Relaxation rate of a facilitated spin chain with a softened constraint

In equilibrium the sites of an infinite chain independently hold 0 or 1, with probabilities 1/3 and 2/3. Site i is redrawn at rate 1 if at least one of the sets {i + 1}, {i − 2, i + 2} and {i − 1, i + 2} holds only 1's, and at rate 1/20 otherwise. Bound the generator's gap Δ.

All bounds are rounded outwards (lower ones down, upper ones up). The percentage width comes from the printed bounds, as does the percentage after “at least”, which is rounded down.

Minus the generator is H = Σhᵢ, where hᵢ = g(1 − average over site i), and the rate g depends on the context, which is written with a dot for that site. Comparison with independent sites gives Δ ≥ 1/20.

On 2 free sites (in parentheses) between fixed ones, the nonzero blocks of H are
00(00,01,10,11)00 (and 3 more with this spectrum): [[4,−2,−2,0], [−1,41,0,−40], [−1,0,3,−2], [0,−20,−1,21]]/60, characteristic polynomial x(20x − 1)(1200x² − 1320x + 101), eigenvalues 0, 1/20, (33 − √786)/60, (33 + √786)/60
00(00,01,10,11)01 (and 1 more with this spectrum): [[4,−2,−2,0], [−1,41,0,−40], [−1,0,41,−40], [0,−20,−20,40]]/60, characteristic polynomial x(60x − 41)(60x² − 85x + 6), eigenvalues 0, 0.0745, 41/60, 1.34
00(00,01,10,11)10 (and 3 more with this spectrum): [[42,−40,−2,0], [−20,60,0,−40], [−1,0,41,−40], [0,−20,−20,40]]/60, characteristic polynomial x(x − 1)(60x² − 123x + 44), eigenvalues 0, 0.462, 1, 1.59
01(00,01,10,11)10 (and 5 more with this spectrum): [[4,−2,−2,0], [−1,3,0,−2], [−1,0,3,−2], [0,−1,−1,2]]/3, eigenvalues 0, 1 (×2), 2

On 3 free sites, the slowest blocks of H are
00(000,001,010,011,100,101,110,111)00: [[6,−2,−2,0,−2,0,0,0], [−1,43,0,−40,0,−2,0,0], [−1,0,43,−2,0,0,−40,0], [0,−20,−1,61,0,0,0,−40], [−1,0,0,0,5,−2,−2,0], [0,−1,0,0,−1,42,0,−40], [0,0,−20,0,−1,0,23,−2], [0,0,0,−20,0,−20,−1,41]]/60, characteristic polynomial x(20x − 1)(20x − 21)(1200x² − 1320x + 101)(36000x³ − 79200x² + 36330x − 3181), eigenvalues 0, 1/20, (33 − √786)/60, 0.115, 0.479, …
01(000,001,010,011,100,101,110,111)00 (and 2 more with this spectrum): [[6,−2,−2,0,−2,0,0,0], [−1,81,0,−40,0,−40,0,0], [−1,0,43,−2,0,0,−40,0], [0,−20,−1,61,0,0,0,−40], [−1,0,0,0,5,−2,−2,0], [0,−20,0,0,−1,61,0,−40], [0,0,−20,0,−1,0,23,−2], [0,0,0,−20,0,−20,−1,41]]/60, eigenvalues 0, 1/20, (33 − √786)/60, 0.116, 1.01, …

A short certificate, checked exactly, is M = 0.21{h₁,h₂} + 0.79{h₂,h₃} + {h₁,h₃} + ΣᵢΣ_P aᵢ(P) g(P) Pᵢ ≥ 0, where h = Σg(P) P, with one projector P for each context:
context | g | a₁, a₂, a₃ | g − Σa
00·00 | 1/20 | −0.05, −0.05, 0.01 | 0.14
00·01 | 1/20 | −1.5, 1.35, 0.06 | 0.14
00·10 | 1 | 0.1, 0.6, 0.16 | 0.14
00·11 | 1 | 0.2, 0.5, 0.16 | 0.14
01·00 | 1/20 | −0.05, −0.04, 0 | 0.14
01·01 | 1 | 1.2, −0.3, −0.04 | 0.14
01·10 | 1 | 0.05, 0.8, 0.01 | 0.14
01·11 | 1 | −0.2, 1, 0.06 | 0.14
10·00, 11·00 | 1/20 | −0.06, −0.05, 0.02 | 0.14
10·01 | 1 | 1.2, −0.68, 0.34 | 0.14
10·10 | 1 | 0, 0.6, 0.26 | 0.14
10·11 | 1 | −0.15, 0.8, 0.21 | 0.14
11·01 | 1 | 1.2, −0.55, 0.21 | 0.14
11·10 | 1 | 0, 0.8, 0.06 | 0.14
11·11 | 1 | −0.1, 0.65, 0.31 | 0.14
The anticommutators have total weight 1 at each distance up to 2, as in H², and farther terms commute and have products ≥ 0. So the translates of M add up to at most H² − 0.14H, and Δ ≥ 0.14.

Upper bounds. A test function Σₓe^(ikx)uₓ gives Δ ≤ f/S, its Dirichlet form over its variance, per site. Below, [w] is 1 where the string w occurs and 0 elsewhere. For u = [0000] at k = 0, f sums probability × rate × |change|² over one direction of each move that contributes: 000(1→0)000 2/2187 × 1/60 × 16; 000(1→0)001 4/2187 × 1/60 × 9; 000(1→0)01 4/729 × 1/60 × 4; 000(1→0)1 4/243 × 1/3 × 1; 100(1→0)000 4/2187 × 1/60 × 9; 100(1→0)001 8/2187 × 1/60 × 4; 100(1→0)01 8/729 × 1/60 × 1; 10(1→0)000 4/729 × 1/60 × 4; 10(1→0)001 8/729 × 1/60 × 1; 1(1→0)000 4/243 × 1/60 × 1. S is the Fourier sum of the covariances at all distances, and both come from unrounded values. The best few distinct bounds from each length of string, with k the best multiple of π/2 or π/3 for each u:
u | mean | covariance at distance 0, 1, … | k | S | f | Δ ≤
[0] | 1/3 | 2/9 | 0 | 2/9 | 1411/7290 | 0.871
[00] | 1/9 | 8/81, 2/81 | 0 | 4/27 | 473/3645 | 473/540
[10] | 2/9 | 14/81, −4/81 | π | 22/81 | 1789/7290 | 0.904
[000] | 1/27 | 26/729, 8/729, 2/729 | 0 | 46/729 | 77/2430 | 231/460
[100] | 2/27 | 50/729, −4/729, −4/729 | π/2 | 58/729 | 581/7290 | 581/580
[0000] | 1/81 | 80/6561, 26/6561, 8/6561, 2/6561 | 0 | 152/6561 | 259/32805 | 259/760
[00000] | 1/243 | 242/59049, 80/59049, 26/59049, 8/59049, … | 0 | 158/19683 | 343/118098 | 343/948
[000000] | 1/729 | 0.00137, 0.000455, 80/531441, 26/531441, … | 0 | 0.00272 | 0.00106 | 0.390
Optimizing u on 2, 3, 7, 9 sites (2, 4, 64, 256 parameters, 0.5 s) gives Δ ≤ 0.804, 0.486, 0.2800, 0.2788 at k = 0.

Lower bounds. Let εₘ be the least nonzero level of m consecutive terms with the worst fixed boundary. Terms more than 2 apart commute, so their products are ≥ 0, and ‖h‖ ≤ 1. Squaring the block and adding its translates, as Knabe did, then gives Δ ≥ (mεₘ − 2²)/(m − 2), which no length below makes positive. More flexibly, a semidefinite program makes Σᵢⱼhᵢhⱼ/(m − |i − j|) − γΣhᵢ/m + Y⊗1 − 1⊗Y ≥ 0 on the block, where Y acts on the excited states of m − 1 terms, within each class of strings that they connect. Over all translates Y cancels and only distant products are missing, so H² ≥ γH and Δ ≥ γ.
m | largest matrix | εₘ ≥ | that boundary | unknowns in Y | γ | seconds
3 | 8 | 1/20 | 00…00 | 96 | 0.158 | 0.09
4 | 16 | 1/20 | 00…00 | 448 | 0.218 | 0.2
5 | 32 | 1/20 | 00…00 | 1920 | 0.261 | 3
6 | 64 | 1/20 | 00…00 | 7936 | 0.2745 | 80
7 | 128 | 0.049999 | 00…00 | – | not run | 0.1
8 | 256 | 0.049999 | 00…00 | – | not run | 0.4

What mattered at m = 5. Each version of that inequality is limited by a worst block state (uncertified), whose products at distance 0, 1, … add up to about the best γ, in units of its energy. With Y = 0 it has ≈0, ≈0, ≈0, ≈0, 100% of its energy on successive terms (averaged over degenerate states), whereas Y forces equal shares.
version | % of its energy in the leading contexts | products by distance | γ
Y = 0 | 11·00: 45, 01·00: 22, 10·00: 22, 00·00: 11 | 0.0500, ≈0, ≈0, ≈0, ≈0 | 0.0499
no products beyond distance 2 | 00·00: 91, 00·10: 3, 00·11: 3, 00·01: 1, the rest: 2 | 0.115, −0.012, 0.057 | 0.159
full | 00·00: 43, 00·11: 32, 00·10: 9, 00·01: 6, the rest: 10 | 0.463, −0.315, 0.044, 0.042, 0.027 | 0.261

So 0.2745 ≤ Δ ≤ 0.2788, a width of 1.5% of the upper bound. The level ε₈ ≤ 0.050001, with ≈0, ≈0, ≈0, ≈0, ≈0, ≈0, ≈0, 100% of its energy on successive terms (averaged over its degenerate states), lies at least 81% below Δ: the ends put it inside the bulk gap.